Is the CCSD density matrix that of any state? HCSi⁻ with Si–C at 2 Å, (10e, 9o)

The model geometry is linear, with these bond lengths in Å: Si–C 1.64; C–H 1.09. From there Si–C is set to 2 Å, the pieces moving rigidly. H is the Coulomb Hamiltonian of 10 electrons in the 9 natural orbitals of a ¹A₁ CASSCF/cc-pVDZ solution, with 6 inner orbitals (4 a₁, 1 b₁, 1 b₂) kept full. This finite model is defined by its integrals in double precision, and its lower bounds say nothing about the continuum.

Orbitals (C2v labels; main atomic weights):
1 (a₁): σ on Si; Si 3s 87%
2 (a₁): σ(C–H); H 1s 43%, C 2s 28%
3 (a₁): σ(Si–C); Si 3p 39%, C 2s 31%
4 (b₁), 5 (b₂): π(Si–C); C 2p 53%, Si 3p 46%
6 (b₁), 7 (b₂): π*(Si–C); Si 3p 52%, C 2p 47%
8 (a₁): σ*(Si–C); Si 3p 52%, C 2s 29%
9 (a₁): σ*(C–H); H 1s 47%, C 2p 39%

The determinant Φ with occupations |222220000⟩ lies at −327.1925 hartree. E is H's lowest singlet eigenvalue, in millihartree (mEh) from there, and −E will be called the correlation energy. Which positivity conditions do the CCSD moments break, and does that take the CCSD energy below E?

Energy bounds are rounded outwards (lower ones down, upper ones up), and the Hartree–Fock, MP2, CCSD and CCSD(T) energies towards E. The bounds' gaps, and the percentages that follow, come from the printed numbers.

⟨H⟩ is linear in the one- and two-electron density matrices (the moments), so its minimum under conditions that every state obeys is a lower bound, here certified in interval arithmetic. The minimizing moments are called the optimum. With annihilators a, occupations n = a†a and their total N, ⟨B†B⟩ ≥ 0 for any linear combination B of monomials aa (D), a†a† (Q) or a†a (G). For aaa (T1) or a†aa (T2), the three-electron terms cancel in ⟨B†B + BB†⟩ ≥ 0. The moments are spin-invariant, and obey the sum rules ⟨X(N − 10)⟩ = ⟨XS_z⟩ = 0 for X = 1 or a†a.

Full CI (1,436 ¹A₁ functions) gives a state Ψ with the leading weights |222220000⟩ 0.813, |222022000⟩ 0.042, |222200200⟩ 0.042, |222111100⟩ 0.038, |221121010⟩ 0.011, |221210110⟩ 0.011. Ψ proves E ≤ −163.54 and is numerically exact, so a lower bound's gap to that is its own slack. MP2, CCSD (iterated from the CISD amplitudes) and CCSD(T) are floating-point values for the same H, on the restricted Hartree–Fock solution that Φ relaxes to. Its HOMO–LUMO gap is 0.38 hartree. In mEh from Φ, it lies at −0.69, MP2 at −163.49, CCSD at −158.40 and CCSD(T) at −159.98.

The CCSD moments are symmetrized matrix elements between its left (Λ) and right states. They obey the sum rules and give its energy, but since the two states differ, squares need not be positive. Like the optima, they are uncertified. In this selection, n with no arrow counts both spins, and S is an orbital's spin.
rounded mean of | Ψ | CCSD | DQG+T1+T2 | DQG
n₁ | 1.991 | 1.993 | 1.991 | 1.979
n₂ | 1.976 | 1.977 | 1.975 | 1.964
n₃ | 1.951 | 1.956 | 1.949 | 1.940
n₄, n₅ | 1.836 | 1.842 | 1.829 | 1.828
n₆, n₇ | 0.168 | 0.162 | 0.175 | 0.184
n₈ | 0.050 | 0.046 | 0.053 | 0.062
n₉ | 0.023 | 0.022 | 0.023 | 0.032
a†₆↑a†₆↓a₄↓a₄↑ | −0.212 | −0.213 | −0.213 | −0.209
a†₈↑a†₈↓a₃↓a₃↑ | −0.070 | −0.068 | −0.071 | −0.076
a†₉↑a†₉↓a₂↓a₂↑ | −0.069 | −0.069 | −0.070 | −0.087
S₄·S₅ | −0.026 | −0.031 | −0.030 | −0.038
S₄·S₆ | −0.016 | −0.009 | −0.015 | −0.024

An eigenvalue is the least value of a condition's mean square over B with coefficients of norm 1. For the CCSD moments:
condition | eigenvalue | its operator B
D | −0.0020 | 0.69 a₇↓a₆↑ − 0.69 a₇↑a₆↓ + 0.15 a₅↓a₄↑ − 0.15 a₅↑a₄↓
Q | −0.0021 | 0.69 a†₄↑a†₅↓ − 0.69 a†₄↓a†₅↑ + 0.15 a†₆↑a†₇↓ − 0.15 a†₆↓a†₇↑
G | −0.0016 | 0.50 a†₄↑a₇↑ + 0.50 a†₄↓a₇↓ + 0.50 a†₅↑a₆↑ + 0.50 a†₅↓a₆↓ + …
T1 | −0.0015 | 0.67 a₇↓a₆↑a₁↑ − 0.67 a₇↑a₆↓a₁↑ + 0.15 a₅↓a₄↑a₁↑ − 0.15 a₅↑a₄↓a₁↑ − 0.10 a₇↓a₆↑a₃↑ + …
T2 | −0.0030 | 0.43 n₇↑a₅↑ + 0.42 n₇↓a₅↑ − 0.32 a†₅↓a₇↓a₇↑ + 0.26 a†₆↑a₇↑a₄↑ − 0.25 n₅↓a₅↑ + …

CCSD violates D, for example on orbitals 4, 5 [π(Si–C)] and 6, 7 [π*(Si–C)]. Take B₁ = a₅↓a₄↑, B₂ = a₅↑a₄↓ and B₃ = a₇↓a₆↑.
rounded mean of | Ψ | CCSD
B₁†B₁ = n₄↑n₅↓ | 0.8647 | 0.8621
B₂†B₂ = n₄↓n₅↑ | 0.8647 | 0.8621
B₃†B₃ = n₆↑n₇↓ | 0.0287 | 0.0206
B₁†B₂ = a†₄↑a†₅↓a₅↑a₄↓ | −0.0176 | −0.0207
B₁†B₃ = a†₄↑a†₅↓a₇↓a₆↑ | −0.1139 | −0.1039
B₂†B₃ = a†₄↓a†₅↑a₇↓a₆↑ | 0.0806 | 0.0917
For B = B₁ − B₂ + 8B₃, the last column gives ⟨B†B⟩ = 0.8621 + 0.8621 + 64×0.0206 + 2×0.0207 − 16×0.1039 − 16×0.0917 = −0.0456, against 0.4894 in Ψ.

CCSD violates Q, for example on orbitals 4 [π(Si–C)] and 6 [π*(Si–C)]. Take B₁ = a†₆↑a†₆↓ and B₂ = a†₄↑a†₄↓.
rounded mean of | Ψ | CCSD
B₁†B₁ = (1−n₆↑)(1−n₆↓) = 1 − n₆↑ − n₆↓ + n₆↑n₆↓ | 0.8874 | 0.8901
B₂†B₂ = (1−n₄↑)(1−n₄↓) = 1 − n₄↑ − n₄↓ + n₄↑n₄↓ | 0.0534 | 0.0502
B₁†B₂ = a₆↓a₆↑a†₄↑a†₄↓ = a†₄↑a†₄↓a₆↓a₆↑ | −0.2116 | −0.2135
In the last column the cross term's size exceeds the Cauchy–Schwarz limit √(0.8901×0.0502) = 0.2114. For B = B₁ + 4B₂, ⟨B†B⟩ = 0.8901 + 16×0.0502 − 8×0.2135 = −0.0147, against 0.0490 in Ψ.

CCSD violates G, for example on orbitals 4, 5 [π(Si–C)] and 6, 7 [π*(Si–C)]. Take B₁ = a†₆↓a₅↓ and B₂ = a†₄↑a₇↑.
rounded mean of | Ψ | CCSD
B₁†B₁ = n₅↓(1−n₆↓) = n₅↓ − n₅↓n₆↓ | 0.8517 | 0.8492
B₂†B₂ = (1−n₄↑)n₇↑ = n₇↑ − n₄↑n₇↑ | 0.0176 | 0.0092
B₁†B₂ = a†₅↓a₆↓a†₄↑a₇↑ = −a†₄↑a†₅↓a₇↑a₆↓ | −0.0806 | −0.0917
In the last column the cross term's size exceeds the Cauchy–Schwarz limit √(0.8492×0.0092) = 0.0884. For B = B₁ + 8B₂, ⟨B†B⟩ = 0.8492 + 64×0.0092 − 16×0.0917 = −0.0292, against 0.6885 in Ψ.

CCSD violates T1, for example on orbitals 1 [σ on Si], 4, 5 [π(Si–C)] and 6, 7 [π*(Si–C)]. Take B₁ = a₄↓a₄↑a₁↑, B₂ = a₅↓a₅↑a₁↑, B₃ = a₇↓a₇↑a₁↑ and B₄ = a₆↓a₆↑a₁↑ (braces are anticommutators).
rounded mean of | Ψ | CCSD
{B₁†, B₁} = n₁↑n₄↑n₄↓ + (1−n₁↑)(1−n₄↑)(1−n₄↓) = 1 − n₁↑ − n₄↑ − n₄↓ + n₁↑n₄↑ + n₁↑n₄↓ + n₄↑n₄↓ | 0.8865 | 0.8888
{B₂†, B₂} = n₁↑n₅↑n₅↓ + (1−n₁↑)(1−n₅↑)(1−n₅↓) | 0.8865 | 0.8888
{B₃†, B₃} = n₁↑n₇↑n₇↓ + (1−n₁↑)(1−n₇↑)(1−n₇↓) | 0.0567 | 0.0531
{B₄†, B₄} = n₁↑n₆↑n₆↓ + (1−n₁↑)(1−n₆↑)(1−n₆↓) | 0.0567 | 0.0531
{B₁†, B₂} = [n₁↑ + (1−n₁↑)]a†₄↑a†₄↓a₅↓a₅↑ = a†₄↑a†₄↓a₅↓a₅↑ | 0.0075 | 0.0089
{B₁†, B₃} = [n₁↑ + (1−n₁↑)]a†₄↑a†₄↓a₇↓a₇↑ = a†₄↑a†₄↓a₇↓a₇↑ | −0.0170 | −0.0178
{B₁†, B₄} = [n₁↑ + (1−n₁↑)]a†₄↑a†₄↓a₆↓a₆↑ = a†₄↑a†₄↓a₆↓a₆↑ | −0.2116 | −0.2135
{B₂†, B₃} = [n₁↑ + (1−n₁↑)]a†₅↑a†₅↓a₇↓a₇↑ = a†₅↑a†₅↓a₇↓a₇↑ | −0.2116 | −0.2135
{B₂†, B₄} = [n₁↑ + (1−n₁↑)]a†₅↑a†₅↓a₆↓a₆↑ = a†₅↑a†₅↓a₆↓a₆↑ | −0.0170 | −0.0178
{B₃†, B₄} = [n₁↑ + (1−n₁↑)]a†₇↑a†₇↓a₆↓a₆↑ = a†₇↑a†₇↓a₆↓a₆↑ | 0.0094 | 0.0105
For B = 2B₁ − 2B₂ − 9B₃ + 9B₄, the last column gives ⟨B†B + BB†⟩ = 4×0.8888 + 4×0.8888 + 81×0.0531 + 81×0.0531 − 8×0.0089 + 36×0.0178 − 36×0.2135 − 36×0.2135 + 36×0.0178 − 162×0.0105 = −0.1500, against 0.6834 in Ψ.

The lower bounds L are:
conditions | L | gap over −E | seconds
DQ | −1376.56 | 742% | 0.5
DQG | −189.49 | 16% | 0.7
DQG+T1 | −176.25 | 7.8% | 1.5
DQG+T1+T2 | −165.89 | 1.4% | 8.8
Each comes with an identity ⟨H⟩ − L = a sum of squares, which holds for any moments that obey the sum rules. Split by condition, the certificates found give, in mEh:
certificate | moments | D | Q | G | T1 | T2 | rounding | ⟨H⟩ − L
DQ | Ψ | 94.93 | 1118.08 | – | – | – | 0.01 | 1213.02
DQ | CCSD | 94.38 | 1123.78 | – | – | – | 0.00 | 1218.16
DQG | Ψ | 1.56 | 5.65 | 18.73 | – | – | 0.01 | 25.95
DQG | CCSD | 1.38 | 5.75 | 23.96 | – | – | 0.00 | 31.09
DQG+T1 | Ψ | 0.08 | 1.18 | 4.82 | 6.62 | – | 0.01 | 12.71
DQG+T1 | CCSD | 0.08 | 1.15 | 11.29 | 5.33 | – | 0.00 | 17.85
DQG+T1+T2 | Ψ | 0.01 | 0.04 | 0.48 | 0.00 | 1.81 | 0.01 | 2.35
DQG+T1+T2 | CCSD | 0.01 | 0.10 | 2.78 | 0.00 | 4.60 | 0.00 | 7.49

CCSD is at least 5.14 mEh above E (about 3.1% of −E), although no state has its moments. CCSD(T) is at least 3.56 mEh above E (about 2.2% of −E). MP2 is at least 0.05 mEh above E (about 0.031% of −E).